Seven quantum particles joined as a network of 10 bonds: bounds from springs

Seven distinguishable particles of mass 1, except that number 5 has mass 4, move in the three-dimensional continuum at zero total momentum. They are bonded along 12, 13, 14, 23, 24, 26, 34, 36, 57, 67, and H = Σpᵢ²/2mᵢ + Σ_bonds v(r), with ħ = 1. Bound the ground-state energy E for v = ln r and v = r⁶.

Bounds are rounded outwards (lower ones down, upper ones up), and the constants in their formulas in the safe direction; error margins can move even an exact value by one in its last digit. Percentages come from the printed numbers.

If the kinetic energy is at least Σap², with each p conjugate to its bond, then E is at least the sum of the lowest levels e(a) of ap² + v. The naive split divides each particle's 1/2m equally among its bonds. Any springs kr²/2 on the bonds give a split that wastes nothing: if their ground state has ⟨r²⟩ = (3/2)D on a bond, then a = kD²/2 and p = Σₗ⟨rₗ·r⟩pₗ/⟨r²⟩ (optimized Hall–Post). In the tables D, a and e are rounded down in turn, and sums count each bond of a row. For k = 1 the normal modes' z = ω² solve (z − 4)(z − 5)(4z⁴ − 41z³ + 129z² − 130z + 20) = 0, and are 0.186, 1.58, 3.22, 4, 5, 5.26, so Σω = ΣD ≈ 10.01.
bonds | naive a | D | a
12, 13, 24, 34 | 1/6 + 1/8 = 7/24 | 0.96262 | 0.46331
14 | 1/6 + 1/6 = 1/3 | 0.99999 | 0.49999
23 | 1/8 + 1/8 = 1/4 | 0.89442 | 0.39999
26, 36 | 1/8 + 1/6 = 7/24 | 1.02066 | 0.52087
57 | 1/8 + 1/4 = 3/8 | 1.00749 | 0.50751
67 | 1/6 + 1/4 = 5/12 | 1.22059 | 0.74491

For v = ln r, scaling gives e(a) ≥ 1.04433 + (ln a)/2. The best springs obey k ∝ 1/D, solved by iteration (0.05 s) and rounded.
bond | naive e | e at k = 1 | tuned k | D | a | e
12 (×4) | 0.4282 | 0.6596 | 0.92 | 1.00563 | 0.46519 | 0.6616
14 | 0.4950 | 0.6977 | 0.88 | 1.05409 | 0.48888 | 0.6865
23 | 0.3511 | 0.5861 | 1 | 0.92548 | 0.42825 | 0.6203
26 (×2) | 0.4282 | 0.7182 | 0.83 | 1.11341 | 0.51446 | 0.7120
57 | 0.5539 | 0.7052 | 0.82 | 1.12949 | 0.52305 | 0.7202
67 | 0.6065 | 0.8970 | 0.61 | 1.51876 | 0.70352 | 0.8685
Summing over bonds gives E ≥ 4.5757 (naive), 6.9608 (k = 1) and 6.9659 (tuned k). Parabolas α + 0.519 kr²/2 that touch v lie above it, so envelope theory gives Σα + (3/2)Σω ≤ −0.9573 + 13.8821 × √0.519, and E ≤ 9.0436. A Gaussian with variances sD has ⟨H⟩ ≤ 3.4706/s + 5 ln s + 4.0244, so E ≤ 7.1989 at s = 0.694. Write it as exp(−ρ²/4s). Any function of this hyperradius ρ sees at most −0.77125∇² + 10 ln ρ − 10.144 in 18 dimensions, the operator that reproduces those terms, so E ≤ 7.1534.
Thus 6.9659 ≤ E ≤ 7.1534. Relative to ⟨T⟩ = 5, the three splits fall short by 52%, 3.9% and 3.8%, and the envelope misses by 38%. Tuning the springs closes 3% of the gap left at k = 1.

For v = r⁶, scaling gives e(a) ≥ 4.33859 a^(3/4). The best springs obey k ∝ D², solved by iteration (0.06 s) and rounded.
bond | naive e | e at k = 1 | tuned k | D | a | e
12 (×4) | 1.721 | 2.4364 | 0.77 | 1.09513 | 0.46173 | 2.4301
14 | 1.903 | 2.5797 | 0.82 | 1.12154 | 0.51571 | 2.6402
23 | 1.533 | 2.1821 | 0.69 | 1.03279 | 0.36799 | 2.0498
26 (×2) | 1.721 | 2.6600 | 0.83 | 1.12874 | 0.52873 | 2.6901
57 | 2.079 | 2.6087 | 0.8 | 1.11257 | 0.49512 | 2.5608
67 | 2.250 | 3.4787 | 1 | 1.24225 | 0.77159 | 3.5718
Summing over bonds gives E ≥ 18.091 (naive), 25.9148 (k = 1) and 25.9232 (tuned k). Parabolas α + 4.57 kr²/2 that touch v lie below it, so envelope theory gives Σα + (3/2)Σω ≥ −9.634 + 13.517 × √4.57, and E ≥ 19.262. A Gaussian with variances sD has ⟨H⟩ ≤ 3.3793/s + 1463.4 s³, so E ≤ 27.052 at s = 0.167. Functions of its hyperradius see at most −0.75096∇² + 0.18478 ρ⁶ in 18 dimensions, so E ≤ 26.724.
Thus 25.9232 ≤ E ≤ 26.724. Relative to the best upper bound, the three splits fall short by 32%, 3.0% and 3.0%, and the envelope misses by 28%. Tuning the springs closes 1% of the gap left at k = 1.